Raising a lower bound for paired electrons, a few operators at a time: 8 electrons in 7 orbitals of ScO(OH)₂⁻ with its Sc–O5 bond stretched to 3.05 Å

ScO(OH)₂⁻, trigonal planar at the metal, with its Sc–O5 bond stretched from 1.91 to 3.05 Å. Bond lengths in Å: Sc–O2 1.65. We keep 8 electrons in 7 localized RHF/def2-SVP orbitals, and freeze the other 40. Filled in the mean field: 1 = σ(Sc–O2), 2 = π(Sc–O2), 3 = π′(Sc–O2), 4 = p(O5). Empty: 5 = s(Sc), 6 = π*(Sc–O2), 7 = σ*(Sc–O2).

We keep only the states in which every orbital is empty or holds a pair (seniority zero), so that each orbital is a pseudospin. Let b_p remove the pair from orbital p, and n_p = b_p†b_p. Operators on different orbitals commute, b_p b_p = 0 and b_p b_p† = 1 − n_p. Then H = Σ ε_p n_p + Σ_(p<q) [V_pq n_p n_q + K_pq (b_p†b_q + b_q†b_p)], where ε is the energy of a pair, V the repulsion of two pairs and K the exchange integral. It is defined by these rounded values, in millihartree, and any others are zero.
ε1 = −7410, ε2 = −6298, ε3 = −6241, ε4 = −2672, ε5 = −3062, ε6 = −3907, ε7 = −3784
V12 = 2405, V13 = 2375, V14 = 590, V15 = 1120, V16 = 1771, V17 = 1719, V23 = 2238, V24 = 551, V25 = 992, V26 = 1467, V27 = 1484, V34 = 547, V35 = 1013, V36 = 1396, V37 = 1489, V45 = 724, V46 = 698, V47 = 715, V56 = 1290, V57 = 1226, V67 = 1941
K12 = 71, K13 = 70, K15 = 3, K16 = 11, K17 = 99, K23 = 29, K25 = 5, K26 = 7, K27 = 12, K35 = 8, K36 = 80, K37 = 10, K45 = 12, K46 = 1, K47 = 1, K56 = 11, K57 = 15, K67 = 16

E₀ is the lowest energy of this H for 4 pairs. Leaving out states can only raise the energy, so a lower bound for this H is not one for the whole active space. ⟨H⟩ is linear in the moments, the expectation values of normal-ordered products. As H is real, we can take the state to be real, so that a product and its adjoint have the same moment. Minimizing ⟨H⟩ over all values of the moments that meet a chosen set of necessary conditions is a semidefinite program, and gives a lower bound (the moment or sum-of-squares hierarchy, or bootstrap).

The conditions that we impose are:
- Products of occupations have the moments of some probability distribution over determinants with 4 pairs. Any other moment has the box bounds ±0.5.
- The square O†O has ⟨O†O⟩ ≥ 0 for every real combination O of the operators in a chosen basis, so that their moment matrix ⟨A†B⟩ is positive semidefinite. The basis can hold products of b, b† and n on up to two orbitals. The matrix has a block for each change in the number of pairs: b (with nb), b† (with nb†), b†b (with 1, n and nn), bb and b†b†. A moment enters the program when it first appears in H or in a condition, so a larger basis can bring new unknowns. So we test a candidate on the known part of its matrix, leaving out the operators whose products with it are new moments.

This H is small enough to diagonalize, so we do that first. To make a trial state, we take the main kets of the exact lowest state, and optimize and round their amplitudes. This trial state, which we don't normalize, gives an upper bound. Its kets list the orbitals that hold a pair.
ψ = 100|1 2 3 4⟩ − 7|1 2 4 6⟩ − 5|2 3 4 7⟩ − |1 2 3 5⟩ − |1 2 4 5⟩ − |1 3 4 7⟩
Its energy is U ≈ −13925.956, and its correlation energy, counted from its first ket, is 11.0. The orbitals hold 2.00, 2.00, 1.99, 2.00, 0.00, 0.01 and 0.01 electrons, each rounded separately. By the gap we mean U minus the lower bound, and by a gain or loss a rise or fall of the lower bound. We also use E₀ to judge our progress and decide when to stop.

We start with these operators in the basis:
Block b†: b1†, b2†, b3†, b4†, b5†, b6†, b7†
The bound is then −13968.3.

At each step we look for single operators or small groups that would rule out the current minimizer, and shortlist them, mainly by cheap estimates that use ψ. We try each candidate by solving again, and keep the one that raises the bound most per operator. Those that we show or work through are picked afterwards: the winner, and a sample that favours large gains and violations. Choices are made before rounding, and ties or very near ties are broken arbitrarily. Gains, losses and computed bounds follow from the rounded gaps, so a very small gain or loss shows as zero. Moments, matrix entries, weights and other diagnostics are each rounded from unrounded values, so they can disagree in the last digits, or show as zero when small. Numbers are computed in floating point unless they are called proved. Proved bounds are rounded outwards, and the windows between them come from the printed numbers, as do percentages. By the minimizer we mean the optimal moments, taken near their analytic centre if they aren't unique.

The dual solution is a certificate: it writes ⟨H⟩ as the bound plus nonnegative terms, such as weighted squares. A term's slack is its value in ψ, so the slacks add up to the gap and show where the bound, or ψ, falls short. In a tight certificate, an operator's square can therefore have a large weight only if the operator nearly annihilates ψ. A certificate's split into squares isn't unique, so squares that we quote in different places can come from different splits.

Step 1. The gap is 42.3. We try 22 candidates, and show 10.
Terms with most slack, taking at most one from each block: the square of b6† + 0.97 b7† + 0.94 b5† + 0.77 b3† + … with weight 12 has 31.
(a) The minimizer has ⟨b5†b7⟩ = −0.5 (0.00 in ψ; coefficient 30 in ⟨H⟩, counting every term with this moment), ⟨n5⟩ = 0.01 and ⟨n7⟩ = 0. For O = b5 + b7,
⟨O†O⟩ = ⟨n5⟩ + ⟨n7⟩ + 2⟨b5†b7⟩ = 0.01 + 0.00 − 1.00 = −0.99, against less than 0.01 in ψ.
Adding b5 and b7 gains 14.6.
(b) The minimizer has ⟨b6†b7⟩ = −0.5 (0.00 in ψ; coefficient 32 in ⟨H⟩) and ⟨n6n7⟩ = 0. For O = n7b6† + 0.4 b7†,
⟨O†O⟩ = [⟨n7⟩ − ⟨n6n7⟩] + 0.16[1 − ⟨n7⟩] + 0.8⟨b6†b7⟩ = 0.00 + 0.16 − 0.40 = −0.24, against 0.16 in ψ.
Adding n7b6† would bring in 5 new moments. It gains 13.8.
(c) The minimizer has ⟨n5n7⟩ = 0. For O = n7b5† + 0.4 b7†,
⟨O†O⟩ = [⟨n7⟩ − ⟨n5n7⟩] + 0.16[1 − ⟨n7⟩] + 0.8⟨b5†b7⟩ = 0.00 + 0.16 − 0.40 = −0.24, against 0.16 in ψ.
Adding n7b5† would bring in 5 new moments. It gains 13.8.
Gains from other candidates: n6 and b6†b7 → 14.7; b7†b5 and n7 → 14.6; b5, b6 and b7 → 39.5; n6b5† → 8.9; n5b7† → 11.4; n6b7† → 12.9; n6b7† and n7b6† → 14.7.
We keep n7b6†. The new certificate has n7b6† in the square of n7b6† + 0.06 b7†, with weight 258, and its cross terms with n7b6† supply 30 of the coefficient 32 of ⟨b6†b7⟩ in ⟨H⟩.

Step 2. The gap is 28.48. We try 22 candidates, and show 7.
(a) The minimizer has ⟨b5†b7⟩ = −0.5 (0.00 in ψ; coefficient 30 in ⟨H⟩), ⟨n5⟩ = 0.01, ⟨n7⟩ = 0.00 and ⟨n5n7⟩ = 0.00. For O = b7†b5 + n7,
⟨O†O⟩ = [⟨n5⟩ − ⟨n5n7⟩] + ⟨n7⟩ + 2⟨b5†b7⟩ = 0.01 + 0.00 − 1.00 = −0.99, against less than 0.01 in ψ.
Adding b7†b5 and n7 would constrain ⟨b5†b7⟩, whose box-bound term has slack 14.7. They gain 14.57.
(b) For O = n7b5† + 0.4 b7†,
⟨O†O⟩ = [⟨n7⟩ − ⟨n5n7⟩] + 0.16[1 − ⟨n7⟩] + 0.8⟨b5†b7⟩ = 0.00 + 0.16 − 0.40 = −0.24, against 0.16 in ψ.
Adding n7b5† would bring in 4 new moments, and constrain ⟨b5†b7⟩, whose box-bound term has slack 14.7. It gains 12.82.
Gains from other candidates: b7†b5, b7†b6 and n7 → 25.25; b5, b6 and b7 → 25.70; n5b6† and n6b5† → 10.37; n5b7† → 12.15; n6b7† → 0.88.
We keep n7b5†. The new certificate has n7b5† in the square of n7b5† + 0.08 b7†, with weight 184, and its cross terms with n7b5† supply all of the coefficient 30 of ⟨b5†b7⟩ in ⟨H⟩.

In tables, O combines the new operators, and perhaps some already in the basis, so that its square has a negative average at the minimizer.

Step 3. The gap is 15.66. We try 21 candidates, and show 6.
Terms with most slack: 20(0.5 + ⟨b5†b6⟩) has 10.2; the square of b1† + 0.86 n7b6† + 0.85 n7b5† + 0.46 b3† + … with weight 113 has 3.1.
The off-diagonal moments that lower the minimizer's energy most, relative to ψ, are ⟨b5†b6⟩ = −0.5 (0.00 in ψ; coefficient 22 in ⟨H⟩), ⟨b3†b6⟩ = −0.088 (−0.069 in ψ; coefficient 160 in ⟨H⟩), ⟨b6†b7⟩ = −0.08 (0.00 in ψ; coefficient 32 in ⟨H⟩) and ⟨b5†b7⟩ = −0.08 (0.00 in ψ; coefficient 30 in ⟨H⟩).
The minimizer has ⟨b6†b7⟩ = −0.08 (0.00 in ψ; coefficient 32 in ⟨H⟩), ⟨n6⟩ = 0, ⟨n7⟩ = 0.01 and ⟨n6n7⟩ = 0. For O = n6b7† + n7b6†,
⟨O†O⟩ = [⟨n6⟩ − ⟨n6n7⟩] + [⟨n7⟩ − ⟨n6n7⟩] + 2⟨b6†b7⟩ = 0.000 + 0.010 − 0.160 = −0.150, against 0.007 in ψ.
Adding n6b7† would bring in 5 new moments. It gains 1.88.
Other candidates:
add | O | ⟨O†O⟩ | in ψ | gain
b7†b5, b7†b6 | b7†b5 + b7†b6 | −1.0 | 0.01 | 10.33
b5, b6 | b5 + b6 | −1.0 | 0.01 | 10.21
n5b6† | n5b6† + 0.4 b5† | −0.24 | 0.16 | 8.96
n5b6†, n6b5† | n5b6† + n6b5† | −1.0 | 0.01 | 10.94
n6b5† | n6b5† + 0.4 b6† | −0.24 | 0.16 | 10.26
We keep n6b5†. The new certificate has n6b5† in the square of n6b5† − 0.65 n7b6† + 0.27 n7b5† + 0.06 b6†, with weight 181, and its cross terms with n6b5† supply 20 of the coefficient 22 of ⟨b5†b6⟩ in ⟨H⟩.

If a square averages to −v at the minimizer, forcing it up to zero should raise the bound by about kv²/2, where k is its stiffness. A new operator often gains more than that, since it allows other squares too. One extra solve gives the stiffness of every square: 1/k = gᵀ(∇²Φ)⁻¹g, where g is the gradient of that average with respect to the independent moments, and Φ = −μ Σ log det is the interior-point solver's barrier, summed over the blocks and scalar inequalities, at the central path's point with μ = gap/200. These estimates can be a poor guide, so we leave them out at steps where box bounds account for much of the gap, and out of a step's table, or its set of worked examples, if that has an estimate far above the gap.

Step 4. The gap is 5.40. We try 19 candidates, and show 6.
Off the diagonal, the energy is lowered most by ⟨b3†b6⟩ = −0.092 (−0.069 in ψ; coefficient 160 in ⟨H⟩), ⟨b1†b7⟩ = −0.064 (−0.050 in ψ; coefficient 198 in ⟨H⟩), ⟨b6†b7⟩ = −0.05 (0.00 in ψ; coefficient 32 in ⟨H⟩) and ⟨b5†b7⟩ = −0.05 (0.00 in ψ; coefficient 30 in ⟨H⟩).
The minimizer has ⟨b5†b6⟩ = −0.05 (0.00 in ψ; coefficient 22 in ⟨H⟩), ⟨b6†b7⟩ = −0.05 (0.00 in ψ; coefficient 32 in ⟨H⟩), ⟨b5†b7⟩ = −0.05 (0.00 in ψ; coefficient 30 in ⟨H⟩), ⟨n5⟩ = 0.01, ⟨n6⟩ = 0.00, ⟨n7⟩ = 0.00, ⟨n5n7⟩ = 0, ⟨n6n7⟩ = 0 and ⟨n7b5†b6⟩ = 0.00. For O = b7†b5 + b7†b6 + n7,
⟨O†O⟩ = [⟨n5⟩ − ⟨n5n7⟩] + [⟨n6⟩ − ⟨n6n7⟩] + ⟨n7⟩ + 2[⟨b5†b6⟩ − ⟨n7b5†b6⟩] + 2⟨b5†b7⟩ + 2⟨b6†b7⟩ = 0.01 + 0.00 + 0.00 − 0.10 − 0.10 − 0.10 = −0.29, against 0.009 in ψ.
Adding b7†b5, b7†b6 and n7 would give the enlarged matrix the lowest eigenvalue −0.10, whose eigenvector's square has stiffness 680, which suggests a gain of 3.4. They gain 2.62.
Other candidates:
add | lowest eigenvector of the enlarged matrix | eigenvalue −v | eigenvector's square in ψ | k | kv²/2 | gain
1, b3†b6 | b3†b6 + 0.09 | −0.0084 | 0.00051 | 44000 | 1.6 | 0.92
b5, b6, b7 | 0.6 b6 + 0.6 b5 + 0.6 b7 | −0.10 | 0.003 | 710 | 3.6 | 2.62
n7b1† | 0.8 n7b1† + 0.5 b1† + 0.09 b7† + … | −0.0066 | 0.00038 | 50000 | 1.1 | 0.48
n6b3† | 0.8 n6b3† + 0.5 b3† + 0.1 b6† + … | −0.014 | 0.0008 | 17000 | 1.7 | 0.94
n6b7† | 0.7 n6b7† + 0.6 n7b6† + 0.2 n6b5† + 0.2 n7b5† + … | −0.054 | 0.0085 | 580 | 0.85 | 0.83
We keep n6b3†. To see why n6b3† and b6† go together, note that n6b3†|1 2 4 6⟩ = b6†|1 2 3 4⟩. These kets have amplitudes −7 and 100 in ψ, so they cancel in n6b3† + 0.07 b6†. Its square averages to 0.000014 in ψ, against 0.0049 for n6b3† alone. The new certificate has n6b3† in the square of n6b3† − 0.45 b3† − 0.09 n7b6† + 0.05 b6† + …, with weight 1542, and its cross terms with n6b3† supply 155 of the coefficient 160 of ⟨b3†b6⟩ in ⟨H⟩.

Step 5. The gap is 4.46. We try 20 candidates, and show 6.
The minimizer has ⟨n6b3†b5⟩ = 0.006 (0.000 in ψ; coefficient 0 in ⟨H⟩). For A = n5b3† and B = n6b5†,
⟨A†A⟩ = ⟨n5⟩ − ⟨n3n5⟩ = 0
⟨A†B⟩ = ⟨n6b3†b5⟩ = 0.0061, ⟨B†B⟩ = ⟨n6⟩ − ⟨n5n6⟩ = 0.007
So O = A − 0.6B has ⟨O†O⟩ = −0.0048, against 0.0018 in ψ.
Adding n5b3† would bring in 6 new moments, and give eigenvalue −0.0048 and stiffness 71000, so we expect 0.82. It gains 0.78.
Other candidates:
add | eigenvector | −v | in ψ | k | kv²/2 | gain
b7†b5, b7†b6 | 0.7 b7†b5 + 0.7 b7†b6 | −0.073 | 0.0031 | 1000 | 2.7 | 1.12
b7†b5, b7†b6, n7 | 0.6 b7†b5 + 0.6 b7†b6 + 0.5 n7 | −0.12 | 0.003 | 1800 | 13 | 3.45
b5, b6, b7 | 0.6 b5 + 0.6 b6 + 0.5 b7 | −0.11 | 0.003 | 1800 | 11 | 3.45
n5b6† | 0.7 n5b6† + 0.7 n6b5† + 0.05 b6† + 0.05 b5† + … | −0.076 | 0.0086 | 720 | 2.1 | 1.46
n6b7† | 0.7 n6b7† + 0.6 n7b6† + 0.3 n6b5† + 0.2 n7b5† + … | −0.055 | 0.0092 | 640 | 1.0 | 0.84
We keep n5b6†. The new certificate has n5b6† in the square of n5b6† − 0.72 n7b5† + 0.45 b3† + 0.06 n6b5† + 0.007 b5† + …, with weight 157, and its cross terms with n5b6† supply 21 of the coefficient 22 of ⟨b5†b6⟩ in ⟨H⟩.

Step 6. The gap is 3.00. We try 20 candidates, and show 9.
Terms with most slack: the square of n7b5† + 0.97 b1† + 0.94 n7b6† + 0.37 b3† + … with weight 146 has 2.5.
Off the diagonal, the energy is lowered most by ⟨b1†b7⟩ = −0.063 (−0.050 in ψ; coefficient 198 in ⟨H⟩), ⟨b6†b7⟩ = −0.05 (0.00 in ψ; coefficient 32 in ⟨H⟩), ⟨b5†b7⟩ = −0.05 (0.00 in ψ; coefficient 30 in ⟨H⟩) and ⟨b3†b6⟩ = −0.0708 (−0.0695 in ψ; coefficient 160 in ⟨H⟩).
The minimizer has ⟨b5†b7⟩ = −0.049 (0.00 in ψ; coefficient 30 in ⟨H⟩), ⟨n5⟩ = 0.00, ⟨n7⟩ = 0.00 and ⟨n5n7⟩ = 0. For O = n5b7† + n7b5†,
⟨O†O⟩ = [⟨n5⟩ − ⟨n5n7⟩] + [⟨n7⟩ − ⟨n5n7⟩] + 2⟨b5†b7⟩ = 0.000 + 0.000 − 0.098 = −0.098, against 0.0028 in ψ.
Adding n5b7† would bring in 5 new moments, and give eigenvalue −0.057 and stiffness 1300, so we expect 2.1. It gains 1.11.
Other candidates:
add | eigenvector | −v | in ψ | k | kv²/2 | gain
n5, b5†b6, b5†b7 | 0.7 b5†b7 + 0.6 n5 + 0.4 b5†b6 | −0.056 | 0.0024 | 2400 | 3.8 | 1.38
n5, b5†b7 | 0.7 n5 + 0.7 b5†b7 | −0.047 | 0.0014 | 2200 | 2.4 | 1.10
n6, b6†b7 | 0.7 b6†b7 + 0.7 n6 | −0.045 | 0.0037 | 2200 | 2.2 | 1.05
b7†b5, n7 | 0.7 b7†b5 + 0.7 n7 | −0.047 | 0.0014 | 2200 | 2.4 | 1.11
b5, b7 | 0.7 b5 + 0.7 b7 | −0.047 | 0.0014 | 2200 | 2.4 | 1.10
n5b1† | 0.7 n5b1† − 0.6 n7b5† + 0.3 b1† − 0.2 n6b5† + … | −0.0018 | 0.0013 | 180000 | 0.29 | 0.31
n6b1† | 0.7 n6b1† − 0.5 n7b6† + 0.3 b1† − 0.3 n5b6† + … | −0.0028 | 0.0010 | 290000 | 1.1 | 0.55
n6b7† | 0.7 n6b7† + 0.6 n7b6† + 0.2 n5b6† + 0.2 n7b5† + … | −0.056 | 0.0073 | 850 | 1.3 | 1.05
We keep n5b7†.

Step 7. The gap is 1.893. We try 19 candidates, and show 7.
Terms with most slack: the square of n7b6† + 0.61 b1† + 0.37 b3† + 0.09 b7† + … with weight 257 has 1.65.
(a) The minimizer has ⟨b6†b7⟩ = −0.053 (0.00 in ψ; coefficient 32 in ⟨H⟩), ⟨n6⟩ = 0.01, ⟨n7⟩ = 0.00 and ⟨n6n7⟩ = 0. For O = n6b7† + n7b6†,
⟨O†O⟩ = [⟨n6⟩ − ⟨n6n7⟩] + [⟨n7⟩ − ⟨n6n7⟩] + 2⟨b6†b7⟩ = 0.010 + 0.000 − 0.106 = −0.096, against 0.007 in ψ.
Adding n6b7† would bring in the new moments ⟨n6b1†b7⟩, ⟨n6b2†b7⟩ and ⟨n6b4†b7⟩, and give eigenvalue −0.052 and stiffness 950, so we expect 1.3. It gains 0.871.
(b) The minimizer has ⟨n5n6⟩ = 0, ⟨n5n7⟩ = 0 and ⟨n5b6†b7⟩ = 0. For O = b5†b6 + b5†b7,
⟨O†O⟩ = [⟨n6⟩ − ⟨n5n6⟩] + [⟨n7⟩ − ⟨n5n7⟩] + 2[⟨b6†b7⟩ − ⟨n5b6†b7⟩] = 0.010 + 0.000 − 0.106 = −0.096, against 0.007 in ψ.
Adding b5†b6 and b5†b7 would give eigenvalue −0.049 and stiffness 1100, so we expect 1.3. They gain 0.858.
(c) For O = b6 + b7,
⟨O†O⟩ = ⟨n6⟩ + ⟨n7⟩ + 2⟨b6†b7⟩ = 0.010 + 0.000 − 0.106 = −0.096, against 0.007 in ψ.
Adding b6 and b7 would give eigenvalue −0.049 and stiffness 1100, so we expect 1.3. They gain 0.871.
Gains from other candidates: n6 and b6†b7 → 0.871; b7†b6 and n7 → 0.871; n7b1 and n7b6 → 0.882; b1b7 and b6b7 → 0.882.
We keep n6b7†.

Step 8. The gap is 1.022. We try 18 candidates, and show 9.
Terms with most slack: the square of n7b6† + 0.42 n6b3† + 0.33 b1† + 0.31 n7b5† + … with weight 138 has 0.44.
(a) The minimizer has ⟨b1†b7⟩ = −0.058 (−0.050 in ψ; coefficient 198 in ⟨H⟩) and ⟨n6⟩ = 0.0058 (0.0049 in ψ). For A = b1†, B = n6b1† and C = b7†,
⟨A†A⟩ = 1 − ⟨n1⟩ = 0.00336
⟨A†B⟩ = ⟨n6⟩ − ⟨n1n6⟩ = 0.00067, ⟨B†B⟩ = ⟨n6⟩ − ⟨n1n6⟩ = 0.0007
⟨A†C⟩ = ⟨b1†b7⟩ = −0.0579, ⟨B†C⟩ = ⟨n6b1†b7⟩ = −0.0003, ⟨C†C⟩ = 1 − ⟨n7⟩ = 1.00
So O = A − 0.6B + 0.06C has ⟨O†O⟩ = −0.00052, against 0.00012 in ψ.
Adding n6b1† would bring in 4 new moments, and give eigenvalue −0.00039 and stiffness 41000, so we expect 0.003. It gains 0.001.
(b) The minimizer has ⟨n7⟩ = 0.0001 (0.0026 in ψ), ⟨b1†b7⟩ = −0.058 (−0.050 in ψ; coefficient 198 in ⟨H⟩), ⟨n1⟩ = 1.00 and ⟨n1n7⟩ = 0. For O = b1†b7 + 0.06 n1,
⟨O†O⟩ = [⟨n7⟩ − ⟨n1n7⟩] + 0.0036⟨n1⟩ + 0.12⟨b1†b7⟩ = 0.0001 + 0.0036 − 0.0070 = −0.0033, against 0.00012 in ψ.
Adding n1 and b1†b7 would give eigenvalue −0.0033 and stiffness 220000, so we expect 1.2, except that a gain can't exceed the gap. They gain 0.632.
(c) For O = n7b1† + 0.06 b7†,
⟨O†O⟩ = [⟨n7⟩ − ⟨n1n7⟩] + 0.0036[1 − ⟨n7⟩] + 0.12⟨b1†b7⟩ = 0.0001 + 0.0036 − 0.0070 = −0.0033, against 0.00012 in ψ.
Adding n7b1† would bring in 6 new moments, and give eigenvalue −0.0053 and stiffness 86000, so we expect 1.2, except that a gain can't exceed the gap. It gains 0.632.
Gains from other candidates: b6†b1 and b6†b7 → 0.628; b7†b1 and n7 → 0.632; b1 and b7 → 0.632; b3, b5 and b6 → 0.053; n7b2† → 0.007; b1†b5† and b5†b7† → 0.032.
We keep n7b1†. Note that n7b1†|2 3 4 7⟩ = b7†|1 2 3 4⟩. These kets have amplitudes −5 and 100 in ψ, so they cancel in n7b1† + 0.05 b7†. Its square averages to 0.000013 in ψ, against 0.0025 for n7b1† alone. The new certificate has n7b1† in the square of n7b1† − 0.31 n5b7† − 0.13 n7b5† + 0.05 b7† + …, with weight 288.

Step 9. The gap is 0.390. We try 16 candidates, and show 9.
Terms with most slack: the square of b1† + 0.41 b3† + 0.35 b2† − 0.18 n7b1† + … with weight 556 has 0.17; 390⟨n1n3n4n7⟩ has 0.039.
(a) The minimizer has ⟨b6†b7⟩ = −0.004 (0.000 in ψ; coefficient 32 in ⟨H⟩). For A = n6, B = b6†b7 and C = b6†b3,
⟨A†A⟩ = ⟨n6⟩ = 0.0052
⟨A†B⟩ = ⟨b6†b7⟩ = −0.0037, ⟨B†B⟩ = ⟨n7⟩ − ⟨n6n7⟩ = 0.003
⟨A†C⟩ = ⟨b3†b6⟩ = −0.072, ⟨B†C⟩ = ⟨b3†b7⟩ − ⟨n6b3†b7⟩ = −0.008, ⟨C†C⟩ = ⟨n3⟩ − ⟨n3n6⟩ = 0.99
So O = A + 0.7B + 0.1C has ⟨O†O⟩ = −0.0041, against 0.0022 in ψ.
Adding b6†b3, n6 and b6†b7 would give eigenvalue −0.0031 and stiffness 140000, so we expect 0.67, except that a gain can't exceed the gap. They gain 0.119.
(b) The minimizer has ⟨b6†b7⟩ = −0.0037 (0.000 in ψ; coefficient 32 in ⟨H⟩), ⟨n3⟩ = 0.99, ⟨n6⟩ = 0.0052, ⟨n7⟩ = 0.003, ⟨b3†b6⟩ = −0.072 and ⟨b3†b7⟩ = −0.008. For O = b6 + 0.7 b7 + 0.1 b3,
⟨O†O⟩ = ⟨n6⟩ + 0.49⟨n7⟩ + 0.01⟨n3⟩ + 1.4⟨b6†b7⟩ + 0.2⟨b3†b6⟩ + 0.14⟨b3†b7⟩ = 0.0052 + 0.0015 + 0.0099 − 0.0052 − 0.0144 − 0.0011 = −0.0041, against 0.0022 in ψ.
Adding b3, b6 and b7 would give eigenvalue −0.0031 and stiffness 140000, so we expect 0.67, except that a gain can't exceed the gap. They gain 0.119.
(c) The minimizer has ⟨b3†b7⟩ = −0.008 (0.000 in ψ; coefficient 20 in ⟨H⟩). For A = n7b3† and B = b7†,
⟨A†A⟩ = ⟨n7⟩ − ⟨n3n7⟩ = 0
⟨A†B⟩ = ⟨b3†b7⟩ = −0.0075, ⟨B†B⟩ = 1 − ⟨n7⟩ = 1.00
So O = A + 0.01B has ⟨O†O⟩ = −0.000050, against 0.00010 in ψ.
Adding n7b3† would bring in the new moments ⟨n7b2†b3⟩, ⟨n7b3†b4⟩ and ⟨n5n7b3†b6⟩, and give eigenvalue −0.00012 and stiffness 1900000, so we expect 0.014. It gains 0.023.
Gains from other candidates: b5†b3, b5†b6 and b5†b7 → 0.115; b6†b1, n6 and b6†b7 → 0.105; b7†b3, b7†b6 and n7 → 0.117; n5b2† → 0.023; n7b2† → 0.026; b1b7, b3b7 and b6b7 → 0.046.
We keep b6†b3, n6 and b6†b7. Note that n6|1 2 4 6⟩ = b6†b3|1 2 3 4⟩. These kets have amplitudes −7 and 100 in ψ, so they cancel in n6 + 0.07 b6†b3. Its square averages to 0.000013 in ψ, against 0.0049 for n6 alone. The new certificate has b6†b3 in the square of n6 + 0.08 b6†b7 + 0.07 b6†b3, with weight 191, and its cross terms with b6†b3 supply 27 of the coefficient 160 of ⟨b3†b6⟩ in ⟨H⟩.

Step 10. The gap is 0.271. We try 23 candidates, and show 8.
Terms with most slack: the square of b1† + 0.82 b2† + 0.35 b3† + 0.29 b4† + … with weight 607 has 0.10; 411⟨n1n3n4n7⟩ has 0.041.
(a) The minimizer has ⟨b5†b6⟩ = −0.0015 (0.0007 in ψ; coefficient 22 in ⟨H⟩), ⟨n3⟩ = 0.99, ⟨n5⟩ = 0.0005, ⟨n6⟩ = 0.0051, ⟨b3†b5⟩ = −0.010 and ⟨b3†b6⟩ = −0.071. For O = b6 + 0.9 b5 + 0.1 b3,
⟨O†O⟩ = ⟨n6⟩ + 0.81⟨n5⟩ + 0.01⟨n3⟩ + 1.8⟨b5†b6⟩ + 0.2⟨b3†b6⟩ + 0.18⟨b3†b5⟩ = 0.0051 + 0.0004 + 0.0099 − 0.0027 − 0.0142 − 0.0018 = −0.0033, against 0.00054 in ψ.
Adding b3, b5 and b6 would give eigenvalue −0.0020 and stiffness 86000, so we expect 0.17. They gain 0.043.
(b) For A = n7b2† and B = b7†,
⟨A†A⟩ = ⟨n7⟩ − ⟨n2n7⟩ = 0
⟨A†B⟩ = ⟨b2†b7⟩ = −0.0099, ⟨B†B⟩ = 1 − ⟨n7⟩ = 1.00
So O = A + 0.01B has ⟨O†O⟩ = −0.00010, against 0.000001 in ψ.
Adding n7b2† would bring in 5 new moments, and give eigenvalue −0.00016 and stiffness 1500000, so we expect 0.019. It gains 0.027.
(c) The minimizer has ⟨n5⟩ = 0.00045 (0.00020 in ψ). For A = b2†, B = n5b2† and C = b7†,
⟨A†A⟩ = 1 − ⟨n2⟩ = 0.00016
⟨A†B⟩ = ⟨n5⟩ − ⟨n2n5⟩ = 0.000161, ⟨B†B⟩ = ⟨n5⟩ − ⟨n2n5⟩ = 0.00016
⟨A†C⟩ = ⟨b2†b7⟩ = −0.0099, ⟨B†C⟩ = ⟨n5b2†b7⟩ = 0, ⟨C†C⟩ = 1 − ⟨n7⟩ = 1.00
So O = A − 0.7B + 0.01C has ⟨O†O⟩ = −0.000085, against 0.0000005 in ψ.
Adding n5b2† would bring in 7 new moments, and give eigenvalue −0.000080 and stiffness 6700000, so we expect 0.021. It gains 0.015.
Gains from other candidates: b1†b7 and b2†b7 → 0.027; b5†b1, n5 and b5†b7 → 0.032; b5†b3, n5 and b5†b6 → 0.042; b6†b1 → 0.014; b6†b5 → 0.046.
We keep b6†b5.

Step 11. The gap is 0.225. We try 27 candidates, and show 10.
add | eigenvector | −v | in ψ | k | kv²/2 | gain
b3†b7 | 0.7 b3†b7 + 0.7 n6 + 0.1 b6†b7 + 0.05 b6†b3 | −0.000069 | 0.000035 | 390000 | 0.001 | 0.004
b5†b1, n5, b5†b7 | 0.8 b5†b7 + 0.6 n5 + 0.04 b5†b1 + … | −0.00088 | 0.00015 | 220000 | 0.085 | 0.028
b6†b1 | 0.8 b6†b7 + 0.6 b6†b5 + 0.3 n6 + 0.04 b6†b1 + … | −0.00090 | 0.00012 | 35000 | 0.014 | 0.019
b7†b1, b7†b5, n7 | 0.8 n7 + 0.6 b7†b5 + 0.04 b7†b1 + … | −0.00089 | 0.00015 | 210000 | 0.083 | 0.025
n5n6 | 0.7 n5n6 + 0.6 b6†b5 + 0.3 b6†b7 + 0.2 n6 + … | −0.000063 | 0.00023 | 130000 | <0.001 | 0.000
b1, b5, b7 | 0.8 b7 + 0.6 b5 + 0.04 b1 | −0.00088 | 0.00015 | 170000 | 0.066 | 0.024
n7b1, n7b2 | n7b1 − 0.2 n7b2 | −0.000088 | 0.0000007 | 4800000 | 0.019 | 0.024
n5b2† | 0.9 b2† − 0.5 n5b2† + … | −0.000074 | 0.000025 | 7100000 | 0.019 | 0.012
n7b2† | 0.9 n7b2† + 0.5 b2† + … | −0.00015 | 0.000018 | 1700000 | 0.019 | 0.024
b1b7, b2b7 | b1b7 − 0.2 b2b7 | −0.000088 | 0.0000007 | 4800000 | 0.019 | 0.024
We keep n7b2†. The new certificate has n7b2† in the square of n7b2† − 0.41 b2† + 0.06 n7b1† + 0.006 b7† + …, with weight 2097, and its cross terms with n7b2† supply 23 of the coefficient 24 of ⟨b2†b7⟩ in ⟨H⟩.

With 13 operators added, the bound is −13926.157 and the gap is 0.201. We stop here, because little is left to gain in this way.

Gains from completing one block: b†b → 0.067; b → 0.067; b† → 0.041; bb → 0.023; b†b† → 0.012.
Putting every allowed operator into the basis would leave a gap of 0.134.

To see which of the first 10 choices still matter, we take each out of the final basis in turn:
operators | gain when added | loss if removed now
n7b6† | 13.8 | 0.000
n7b5† | 12.82 | 0.032
n6b5† | 10.26 | 0.002
n6b3† | 0.94 | 0.007
n5b6† | 1.46 | 0.000
n5b7† | 1.11 | 0.084
n6b7† | 0.871 | 0.006
n7b1† | 0.632 | 0.734
b6†b3, n6, b6†b7 | 0.119 | 0.163
b6†b5 | 0.046 | 0.043

A cheaper search takes the candidate with the highest score per operator at each step, without trying the others. Let −v be the lowest eigenvalue that the candidate's block would have at the minimizer, and s the average in ψ of that eigenvector's square. From the same start, each score picks up to 13 operators, and stops sooner if it finds no candidate that fits. These are its picks, and the gap after each:
By the violation v: n6b7† and n7b6† → 27.60; n5b7† and n7b5† → 12.90; n5b6† and n6b5† → 2.799; n6b3† → 1.022; n7b1† → 0.390; b6†b3, n6 and b6†b7 → 0.271; b6†b5 → 0.225; b6†b1 → 0.206.
By the relative violation v/(v + s): n7b1† → 41.6; n6b3† → 40.2; n5b7† → 26.21; n7b5† → 25.55; n5b2† → 25.54; n7b2† → 25.53; n6b7† → 12.51; n7b6† → 10.70; n5b6† → 0.745; n6b5† → 0.358; b3†b7 and n3n6 → 0.346; b2†b7 → 0.331.
By their product v²/(v + s): b5, b6 and b7 → 2.781; n6b3† → 1.008; n7b1† → 0.334; b3 → 0.224; b1 → 0.179; n7b2† → 0.168; b2 → 0.151; n7b5† → 0.151; n7b5 → 0.151; n7b4† → 0.148; b4 → 0.147.
The search above left 0.201 after 13 operators.

For a proof in whole numbers, we take the conditions that we chose, and leave out operators or split blocks wherever that loses little. We then search for whole numbers near their sum-of-squares certificate for 400⟨H⟩, by lattice reduction and simulated annealing, having found nothing good enough for 40⟨H⟩ or 100⟨H⟩. Each Gram matrix Z below is given by its lower triangle. It is positive semidefinite, since in Gaussian elimination every pivot is positive, and so Σ Z_AB ⟨A†B⟩ ≥ 0.

n6: 39156
b6†b5: 4151 1970
b6†b7: 5979 387 1045
b6†b3: 2783 294 425 198
Pivots: 39156, 1530, 92, 0.20

b1†: 610341
b4†: 0 397187
b2†: 28400 0 336047
n7b1†: −76311 0 34181 318998
b3†: 28000 0 11600 0 317822
n7b2†: 34176 0 −18590 −68357 0 192396
n6b3†: 0 0 0 0 25359 0 38425
b6†: 4400 400 2800 0 24695 0 4522 2118
b7†: 27539 400 5306 12061 3575 −506 425 421 2058
b5†: 1200 4800 2000 0 2906 0 294 249 98 97
Pivots: 610341, 397187, 334726, 305204, 316203, 176748, 36391, 0.26, 0.23, 0.53

n5b7†: 17996
n7b5†: 5515 1793
n6b7†: 1183 387 138
Pivots: 17996, 103, 54

Subtract the averages of all these from 400⟨H⟩. For example, these coefficients of 400⟨H⟩ split as follows:
⟨b1†b2⟩: 56800 = 56800 (b†)
⟨b1†b3⟩: 56000 = 56000 (b†)
⟨b1†b7⟩: 79200 = 79200 (b†)
⟨b2†b7⟩: 9600 = 9600 (b†)
⟨b3†b5⟩: 6400 = 588 (b†b) + 5812 (b†)
⟨b3†b6⟩: 64000 = 5566 (b†b) + 58434 (b†)
⟨b4†b5⟩: 9600 = 9600 (b†)
⟨b5†b6⟩: 8800 = 8302 (b†b) + 498 (b†)
The part of the remainder that has only occupations is −1665670 − 2353659⟨n1⟩ − 2183153⟨n2⟩ − 2178776⟨n3⟩ − 671613⟨n4⟩ − 1244669⟨n5⟩ − 1689119⟨n6⟩ − 1835972⟨n7⟩ + 962000⟨n1n2⟩ + 950000⟨n1n3⟩ + 236000⟨n1n4⟩ + 448000⟨n1n5⟩ + 708400⟨n1n6⟩ + 853976⟨n1n7⟩ + 895200⟨n2n3⟩ + 220400⟨n2n4⟩ + 396800⟨n2n5⟩ + 586800⟨n2n6⟩ + 748816⟨n2n7⟩ + 218800⟨n3n4⟩ + 405200⟨n3n5⟩ + 647741⟨n3n6⟩ + 595600⟨n3n7⟩ + 289600⟨n4n5⟩ + 279200⟨n4n6⟩ + 286000⟨n4n7⟩ + 515604⟨n5n6⟩ + 510189⟨n5n7⟩ + 777583⟨n6n7⟩ + 2366⟨n5n6n7⟩.
Its lowest values on determinants are −5570471 on n1n2n3n4, −5570414 on n1n2n4n6, −5570368 on n2n3n4n7, −5568727 on n1n2n3n5, −5566787 on n1n3n4n5 and −5565964 on n1n2n4n5.
Every other moment cancels.
So E₀ ≥ −5570471/400. The computed bound was −13926.157, so this shorter proof gives up 0.021.

With the trial state, we have proved −13926.178 ≤ E₀ ≤ −13925.955, a window of 0.223, or 2.0% of ψ's correlation energy. Our earlier diagonalization gave E₀ ≈ −13926.090, so the lower bound is off by 0.088 and the upper by 0.135.